Bound states of a waveguide link with two leads

· · ↑ · · · ↑
· · A B C D E
· · F G H I ·
· J K L · · ·
M N O · · · ·
P · Q · · · ·
R · · · · · ·

A to R are unit squares. Each arrow continues its row or column to infinity. With hard walls, bound the eigenvalues λₙ of −∇² below the continuum.

Bounds are rounded outwards (lower ones down, upper ones up). Gaps and binding energies come from the printed numbers.

The leads are 1 wide, so the continuum's edge is π² = 9.869604. Hersch's method gives each shared border its own number p, and adds p∫ψ² over that border to the energy on one side and −p∫ψ² on the other, which changes nothing in total. Each piece then separates into intervals with these Robin coefficients at their ends (∞ at walls), and λ₁ is at least the lowest piece's level. The table gives each interval's two coefficients and its ground state, with rounded constants and coordinates measured within the piece, and adds up the exact levels, each rounded down.

piece | x ends: ground state | y ends: ground state | level ≥
A | (∞, −0.3): sin(1.35x) | (−0.5, 2.77): sin(0.705(1−y) + 0.25) | 1.82 + 0.49 = 2.31
B | (0.3, 0.3): cos(0.756x − 0.38) | (−0.4, ∞): sin(1.26(1−y)) | 0.57 + 1.59 = 2.16
C | (−0.3, 1): sin(0.568(1−x) + 0.52) | (−0.3, ∞): sin(1.35(1−y)) | 0.32 + 1.82 = 2.14
D | (−1, 2): sinh(0.871(1−x) + 0.47) | (0.3, ∞): sin(1.74(1−y)) | −0.76 + 3.03 = 2.27
E | (−2, ∞): sinh(1.92(1−x)) | (∞, 2.77): sin(2.42y) | −3.67 + 5.87 = 2.20
F | (∞, −0.3): sin(1.35x) | (−0.1, 0.5): cos(0.555y + 0.18) | 1.82 + 0.30 = 2.12
G | (0.3, 0.9): cos(1.01x − 0.29) | (0.9, 0.4): cos(1.06y − 0.70) | 1.02 + 1.12 = 2.14
H | (−0.9, 0.9): exp(−0.9x) | (∞, 0.3): sin(1.74y) | −0.81 + 3.03 = 2.22
I | (−0.9, ∞): sin(0.542(1−x)) | (∞, −0.3): sin(1.35y) | 0.29 + 1.82 = 2.11
J | (∞, −1.2): sinh(0.790x) | (0.2, ∞): sin(1.69(1−y)) | −0.63 + 2.85 = 2.22
K | (1.2, 0.3): cos(1.10x − 0.83) | (1.2, 0.1): cos(0.985y − 0.88) | 1.20 + 0.96 = 2.16
L | (−0.3, ∞): sin(1.35(1−x)) | (∞, −0.9): sin(0.542y) | 1.82 + 0.29 = 2.11
M | (∞, −2): sinh(1.92x) | (2.7, ∞): sin(2.41(1−y)) | −3.67 + 5.81 = 2.14
N | (2, −0.6): sin(0.369x + 0.18) | (∞, −0.2): sin(1.43y) | 0.13 + 2.05 = 2.18
O | (0.6, ∞): sin(1.88(1−x)) | (2.8, −1.2): sinh(1.08y + 0.41) | 3.53 − 1.18 = 2.35
P | (∞, ∞): sin(πx) | (2.8, −2.7): sinh(2.70y + 2.0) | 9.86 − 7.29 = 2.57
Q | (∞, ∞): sin(πx) | (∞, −2.8): sinh(2.78y) | 9.86 − 7.72 = 2.14
R | (∞, ∞): sin(πx) | (∞, −2.8): sinh(2.78y) | 9.86 − 7.72 = 2.14

The leads at A and E, with p = −2.77, have π² − 2.77² ≥ 2.19. So λ₁ ≥ 2.11.

Cutting off a lead 1.5 widths down with a Robin wall of coefficient κ leaves a tail that costs at least its threshold minus κ². So λₙ is at least the smaller of that and the cut region's n-th level, which finite elements bound by Lehmann–Goerisch. The same functions, with tails that decay at the rate κ, give upper bounds. Binding is the edge minus the upper bound.

n | κ | lower | upper | binding/edge | gap/binding
1 | 2.729 | 2.41546 | 2.41548 | 75.5% | 0.00027%
2 | 2.486 | 3.68724 | 3.68729 | 62.6% | 0.00081%
3 | 2.325 | 4.45934 | 4.45938 | 54.8% | 0.00074%
4 | 1.914 | 6.20402 | 6.20411 | 37.1% | 0.0025%
5 | 1.634 | 7.19789 | 7.19797 | 27.1% | 0.0030%
6 | 1.033 | 8.80081 | 8.80101 | 10.8% | 0.019%
7 | 0.7604 | 9.29090 | 9.29118 | 5.86% | 0.048%
8 | 0.2426 | 9.81054 | 9.81069 | 0.60% | 0.25%

Neumann cuts at the arrows' tails leave level 9 at or above 10.39, so exactly eight levels lie below the edge. The maps give the trial probabilities in percent (uncertified), with the sign of ψ, or ± where both signs matter.

n = 1, with under 1% in the leads:
 ·  ·  6 15  8  1 <1
 ·  · 14 30 10  1  ·
 ·  1  8  5  ·  ·  ·
<1 <1  1  ·  ·  ·  ·
<1  · <1  ·  ·  ·  ·
<1  ·  ·  ·  ·  ·  ·

n = 2, with under 1% in the leads:
  ·   ·  <1  −3 −12  −6  <1
  ·   ·  +4  ±3 −11  −5   ·
  ·  +9 +24  +4   ·   ·   ·
 <1  +9 +10   ·   ·   ·   ·
 <1   ·  <1   ·   ·   ·   ·
 <1   ·   ·   ·   ·   ·   ·

n = 3, with under 1% in the leads:
  ·   ·  −6  −4 +10 +11  <1
  ·   ·  −7  −7  +9  +9   ·
  ·  +8  +7  −1   ·   ·   ·
 <1 +11 +10   ·   ·   ·   ·
 <1   ·  <1   ·   ·   ·   ·
 <1   ·   ·   ·   ·   ·   ·

n = 4, with 1% in the leads:
  ·   ·  +9 +16  ±2  −5  −1
  ·   ·  ±7  ±8  ±1  −3   ·
  ·  +4 −13 −13   ·   ·   ·
 +1 +11  +5   ·   ·   ·   ·
 <1   ·  <1   ·   ·   ·   ·
 <1   ·   ·   ·   ·   ·   ·

n = 5, with 3% in the leads:
  ·   · +22  ±6  ±5 +18  +5
  ·   · +10 −12  −9  +8   ·
  ·  <1  <1  −2   ·   ·   ·
 <1  <1  <1   ·   ·   ·   ·
 <1   ·  <1   ·   ·   ·   ·
 <1   ·   ·   ·   ·   ·   ·

n = 6, with 2% in the leads:
  ·   ·  −3  −3  −3  +2  +3
  ·   ·  ±1  +8  ±1  <1   ·
  ·  ±2 −11  ±2   ·   ·   ·
+27 +19  −3   ·   ·   ·   ·
 +9   ·  <1   ·   ·   ·   ·
 +1   ·   ·   ·   ·   ·   ·

n = 7, with 23% in the leads:
  ·   ·  −2  +3  ±1  +9 +32
  ·   ·  −3  +3  −4  −3   ·
  ·  <1  ±1  <1   ·   ·   ·
 −6  ±2  +4   ·   ·   ·   ·
 −3   ·  +1   ·   ·   ·   ·
 <1   ·   ·   ·   ·   ·   ·

n = 8, with 9% in the leads:
  ·   ·  <1  −5  −7  ±1  −2
  ·   ·  ±2  +6  ±2  +4   ·
  ·  −5 −11  ±1   ·   ·   ·
 −5  ±4 +24   ·   ·   ·   ·
 −4   ·  +8   ·   ·   ·   ·
 <1   ·   ·   ·   ·   ·   ·